A sum of squares for two coupled anharmonic coordinates

(a) A particle in two dimensions has H = −∇² + V with V = x⁴/4 + 2x²y² + y⁴/4 + x²/2 (ħ²/2m = 1). E₀ is its lowest energy. Enclose E₀ between a sum of squares and a Gaussian.
(b) As in (a), with V = x⁴/4 + 2x²y² + y⁴/4 + 4x².
(c) As in (a), with V = x⁴/4 + 2x²y² + y⁴/4 + 9x².

Bounds are rounded outwards (lower ones down, upper ones up). Gaps and percentages come from the rounded numbers as printed.

(a) For any real vector field W, H = ΣAᵢ†Aᵢ + U with Aᵢ = ∂ᵢ + Wᵢ and U = V + div W − |W|². So E₀ ≥ min U.

W = (2x/3, 2y/3) has div W = 4/3 and |W|² = 4x²/9 + 4y²/9, so
  U = x⁴/4 + 2x²y² + y⁴/4 + x²/18 − 4y²/9 + 4/3
    = (1/4)(x² + 1/9)² + (1/4)(y² − 8/9)² + 2x²y² + 367/324
and E₀ ≥ 367/324 > 1.13.

W = (x, 2y/3) has div W = 5/3 and |W|² = x² + 4y²/9, so
  U = x⁴/4 + 2x²y² + y⁴/4 − x²/2 − 4y²/9 + 5/3
    = (1/4)(x² + 2y²/3 − 1)² + (5/36)(y² − 2/5)² + 5x²y²/3 + 251/180
and E₀ ≥ 251/180 > 1.39.

Upper bound. Let ψ² be Gaussian with variances (α, β) and mean 0, so that its kinetic energy is 1/(4α) + 1/(4β). Here ⟨V⟩ = 3α²/4 + 2αβ + 3β²/4 + α/2. With α = 2/5 and β = 2/5, E₀ ≤ (5/8 + 5/8) + (3/25 + 8/25 + 3/25 + 1/5) = 201/100 = 2.01.

So 1.39 ≤ E₀ ≤ 2.01, a gap of 32% of the zero-point energy. Numerically (uncertified) E₀ ≈ 1.968. On the same scale the lower bounds 1.13 and 1.39 miss it by 43% and 29%, and the upper by 2.1%.

(b) W = (2x/3, 2y/3) has div W = 4/3 and |W|² = 4x²/9 + 4y²/9, so
  U = x⁴/4 + 2x²y² + y⁴/4 + 32x²/9 − 4y²/9 + 4/3
    = (1/4)(x² + y² − 8/9)² + 3x²y²/2 + 4x² + 92/81
and E₀ ≥ 92/81 > 1.135.

W = (21x/10, 7y/10) has div W = 14/5 and |W|² = 441x²/100 + 49y²/100, so
  U = x⁴/4 + 2x²y² + y⁴/4 − 41x²/100 − 49y²/100 + 14/5
    = (1/4)(x² + 4y²/5 − 41/50)² + (9/100)(y² − 9/10)² + 8x²y²/5 + 2559/1000
and E₀ ≥ 2559/1000 = 2.559.

Upper bound. Here ⟨V⟩ = 3α²/4 + 2αβ + 3β²/4 + 4α. With α = 1/4 and β = 1/2, E₀ ≤ (1 + 1/2) + (3/64 + 1/4 + 3/16 + 1) = 191/64 < 2.985.

So 2.559 ≤ E₀ ≤ 2.985, a gap of 14% of the zero-point energy. Numerically (uncertified) E₀ ≈ 2.9406. On the same scale the lower bounds 1.135 and 2.559 miss it by 61% and 13%, and the upper by 1.5%.

(c) W = (x, y) has div W = 2 and |W|² = x² + y², so
  U = x⁴/4 + 2x²y² + y⁴/4 + 8x² − y² + 2
    = x⁴/4 + (1/4)(y² − 2)² + 2x²y² + 8x² + 1
and E₀ ≥ 1.

W = (37x/12, 3y/4) has div W = 23/6 and |W|² = 1369x²/144 + 9y²/16, so
  U = x⁴/4 + 2x²y² + y⁴/4 − 73x²/144 − 9y²/16 + 23/6
    = (1/4)(x² + 3y²/4 − 155/144)² + (7/64)(y² − 61/84)² + 13x²y²/8 + x²/32 + 31625/9072
and E₀ ≥ 31625/9072 > 3.486.

Upper bound. Here ⟨V⟩ = 3α²/4 + 2αβ + 3β²/4 + 9α. With α = 1/6 and β = 1/2, E₀ ≤ (3/2 + 1/2) + (1/48 + 1/6 + 3/16 + 3/2) = 31/8 = 3.875.

So 3.486 ≤ E₀ ≤ 3.875, a gap of 10% of the zero-point energy. Numerically (uncertified) E₀ ≈ 3.8555. On the same scale the lower bounds 1.000 and 3.486 miss it by 74% and 9.6%, and the upper by 0.51%.